A sum of squares for the Majorana–Hubbard model on an infinite decorated chain of four sites per cell

The γᵢ are Hermitian, with γᵢγⱼ + γⱼγᵢ = 2δᵢⱼ, and both fermion parities are allowed. A string is a Hermitian product such as iγ₁γ₂, and squares to 1. H is the sum of h over all shifts of the site numbers by multiples of 4. Enclose the ground-state energy per cell, e₀, for
  (a) h = 2iγ₁γ₂ + 2iγ₂γ₄ + 3iγ₂γ₆ + 3iγ₃γ₄ − iγ₃γ₆ − 2γ₂γ₃γ₄γ₆
  (b) h = 3iγ₁γ₂ + 3iγ₂γ₄ + 3iγ₂γ₆ + 3iγ₃γ₄ + 3iγ₃γ₆ − γ₂γ₃γ₄γ₆
  (c) h = −iγ₁γ₂ − iγ₂γ₄ − iγ₂γ₆ − iγ₃γ₄ − iγ₃γ₆ − 2γ₂γ₃γ₄γ₆

Bounds are rounded outwards (lower ones down, upper ones up). Unless stated otherwise, percentages come from the rounded numbers as printed.

(a) Giving each term its own lowest eigenvalue, e₀ ≥ −13. The aim is to write the energy as a constant plus squares A†A, whose means cannot be negative. H is unchanged by shifts. Average the ground state over them, and write ≃ between operators that then have equal means. Take
  A₁ = 10 + 5iγ₂γ₄ + 4iγ₂γ₆ + 10iγ₃γ₄ − 4γ₂γ₃γ₄γ₆
    A₁² = 257 + 100iγ₂γ₄ + 160iγ₂γ₆ + 232iγ₃γ₄ − 160γ₂γ₃γ₄γ₆ − 40iγ₃γ₆
  A₂ = 10 + 4iγ₂γ₆ − 2iγ₃γ₆ + 8iγ₅γ₆ + 3iγ₆γ₈
    A₂² = 193 + 80iγ₂γ₆ − 40iγ₃γ₆ + 160iγ₅γ₆ + 60iγ₆γ₈ ≃ 193 + 80iγ₂γ₆ − 40iγ₃γ₆ + 160iγ₁γ₂ + 60iγ₂γ₄
Let W = A₁² + A₂², and compare it with the energy term by term:
operator | coefficient in W | in 80h
iγ₁γ₂ | 160 | 160
iγ₂γ₄ | 100 + 60 = 160 | 160
iγ₂γ₆ | 160 + 80 = 240 | 240
iγ₃γ₄ | 232 | 240
iγ₃γ₆ | −40 − 40 = −80 | −80
γ₂γ₃γ₄γ₆ | −160 | −160
1 | 257 + 193 = 450 | 0
So 80h ≃ W − 450 + 8iγ₃γ₄. As ⟨W⟩ ≥ 0 and no string's mean exceeds 1 in size, e₀ ≥ (−450 − 8)/80 = −5.725.

For an upper bound, start from the state with iγ₁γ₂ = iγ₃γ₄ = −1, repeated every four sites. With c = cos θ and s = sin θ, U = exp(iθG/2) has U†PU = cP + i·sPG if P anticommutes with G. Apply U, with all its repeats, in turn for
  G = iγ₁γ₄, c₁ = 12/13, s₁ = −5/13
  G = γ₂γ₃γ₄γ₅, c₂ = 24/25, s₂ = −7/25
Only products of the fixed strings have nonzero means in the starting state, so ⟨iγ₁γ₂⟩ = −c₁c₂² = −6912/8125, ⟨iγ₂γ₄⟩ = s₁ = −5/13, ⟨iγ₂γ₆⟩ = c₁²c₂s₂ = −24192/105625, ⟨iγ₃γ₄⟩ = −c₁ = −12/13, ⟨iγ₃γ₆⟩ = c₁s₁c₂s₂ = 2016/21125, ⟨γ₂γ₃γ₄γ₆⟩ = c₁c₂s₂ = −2016/8125. This gives ⟨h⟩ = 2·(−6912/8125) + 2·(−5/13) + 3·(−24192/105625) + 3·(−12/13) − 2016/21125 − 2·(−2016/8125) ≤ −5.5261.

Hence −5.725 ≤ e₀ ≤ −5.5261, a gap of 3.6% of the trial energy's depth below the spectrum's mean (at 0). A ring of 16 sites gives −5.536 (uncertified). Of the unrounded lower bound's slack in that ring, in shares rounded to add up, the squares in turn hold 28%, 69%, and the leftover terms 3%.

(b) Term by term, e₀ ≥ −16. Average as before. Take
  A₁ = 4iγ₂γ₄ − 4iγ₂γ₆ − iγ₃γ₆ + 4γ₂γ₃γ₄γ₆ + γ₂γ₃ + 4γ₄γ₆
    A₁†A₁ = 66 − 16γ₂γ₃γ₄γ₆ + 24iγ₃γ₆ + 48iγ₃γ₄ + 34iγ₂γ₆ + 24iγ₂γ₄
  A₂ = 1 + 5iγ₂γ₆ + 2γ₂γ₃ + 4γ₂γ₅ − 2γ₂γ₈
    A₂†A₂ = 50 + 10iγ₂γ₆ + 20iγ₃γ₆ + 40iγ₅γ₆ + 20iγ₆γ₈ ≃ 50 + 10iγ₂γ₆ + 20iγ₃γ₆ + 40iγ₁γ₂ + 20iγ₂γ₄
Let W = 5A₁†A₁ + 6A₂†A₂:
operator | in W | in 80h
iγ₁γ₂ | 6·40 = 240 | 240
iγ₂γ₄ | 5·24 + 6·20 = 240 | 240
iγ₂γ₆ | 5·34 + 6·10 = 230 | 240
iγ₃γ₄ | 5·48 = 240 | 240
iγ₃γ₆ | 5·24 + 6·20 = 240 | 240
γ₂γ₃γ₄γ₆ | 5·(−16) = −80 | −80
1 | 5·66 + 6·50 = 630 | 0
So 80h ≃ W − 630 + 10iγ₂γ₆. Thus e₀ ≥ (−630 − 10)/80 = −8.

For an upper bound, start from the state with iγ₁γ₂ = iγ₃γ₄ = −1, repeated every four sites. Apply U, with all its repeats, in turn for
  G = iγ₁γ₄, c₁ = 15/17, s₁ = −8/17
  G = iγ₄γ₆, c₂ = 12/13, s₂ = 5/13
Then ⟨iγ₁γ₂⟩ = ⟨iγ₃γ₄⟩ = −c₁c₂ = −180/221, ⟨iγ₂γ₄⟩ = s₁c₂² = −1152/2873, ⟨iγ₂γ₆⟩ = s₁c₂s₂ = −480/2873, ⟨iγ₃γ₆⟩ = −c₁s₂ = −75/221, ⟨γ₂γ₃γ₄γ₆⟩ = 0. This gives ⟨h⟩ = 3·(−180/221) + 3·(−1152/2873) + 3·(−480/2873) + 3·(−180/221) + 3·(−75/221) ≤ −7.6091.

Hence −8 ≤ e₀ ≤ −7.6091, a gap of 5.1% of the trial energy's depth below the spectrum's mean (at 0). A ring of 16 sites gives −7.692. The squares hold 47%, 19%, and the leftover terms 34%.

(c) Term by term, e₀ ≥ −7. Average as before. Take
  A₁ = 8 + 2iγ₂γ₄ − 5iγ₃γ₄ − 10γ₂γ₃γ₄γ₆ + 4γ₄γ₆ − 4iγ₂γ₃γ₄γ₅ + 5iγ₂γ₃γ₄γ₈
    A₁†A₁ = 250 + 32iγ₂γ₄ − 80iγ₃γ₄ − 160γ₂γ₃γ₄γ₆ − 80iγ₃γ₆ − 84iγ₂γ₆ − 80iγ₅γ₆ − 100iγ₆γ₈ ≃ 250 − 68iγ₂γ₄ − 80iγ₃γ₄ − 160γ₂γ₃γ₄γ₆ − 80iγ₃γ₆ − 84iγ₂γ₆ − 80iγ₁γ₂
Let W = A₁†A₁:
operator | in W | in 80h
iγ₁γ₂ | −80 | −80
iγ₂γ₄ | −68 | −80
iγ₂γ₆ | −84 | −80
iγ₃γ₄ | −80 | −80
iγ₃γ₆ | −80 | −80
γ₂γ₃γ₄γ₆ | −160 | −160
1 | 250 | 0
So 80h ≃ W − 250 − 12iγ₂γ₄ + 4iγ₂γ₆. Thus e₀ ≥ (−250 − 12 − 4)/80 = −3.325.

For an upper bound, start from the state with iγ₁γ₂ = iγ₃γ₄ = 1, repeated every four sites. Apply U, with all its repeats, in turn for
  G = iγ₄γ₆, c₁ = 15/17, s₁ = 8/17
  G = iγ₁γ₄, c₂ = 21/29, s₂ = −20/29
  G = iγ₃γ₅, c₃ = 24/25, s₃ = −7/25
Then ⟨iγ₁γ₂⟩ = c₁c₂c₃ + s₁s₃ = 5936/12325, ⟨iγ₂γ₄⟩ = −c₁s₂ = 300/493, ⟨iγ₂γ₆⟩ = 0, ⟨iγ₃γ₄⟩ = c₁c₂c₃ + s₁c₂²s₃ = 194544/357425, ⟨iγ₃γ₆⟩ = s₁c₃ − c₁c₂s₃ = 7773/12325, ⟨γ₂γ₃γ₄γ₆⟩ = −c₁s₁s₂c₃ + c₁²c₂s₂s₃ = 93276/243049. This gives ⟨h⟩ = −5936/12325 − 300/493 − 194544/357425 − 7773/12325 − 2·(93276/243049) ≤ −3.0326.

Hence −3.325 ≤ e₀ ≤ −3.0326, a gap of 9.6% of the trial energy's depth below the spectrum's mean (at 0). A ring of 16 sites gives −3.100.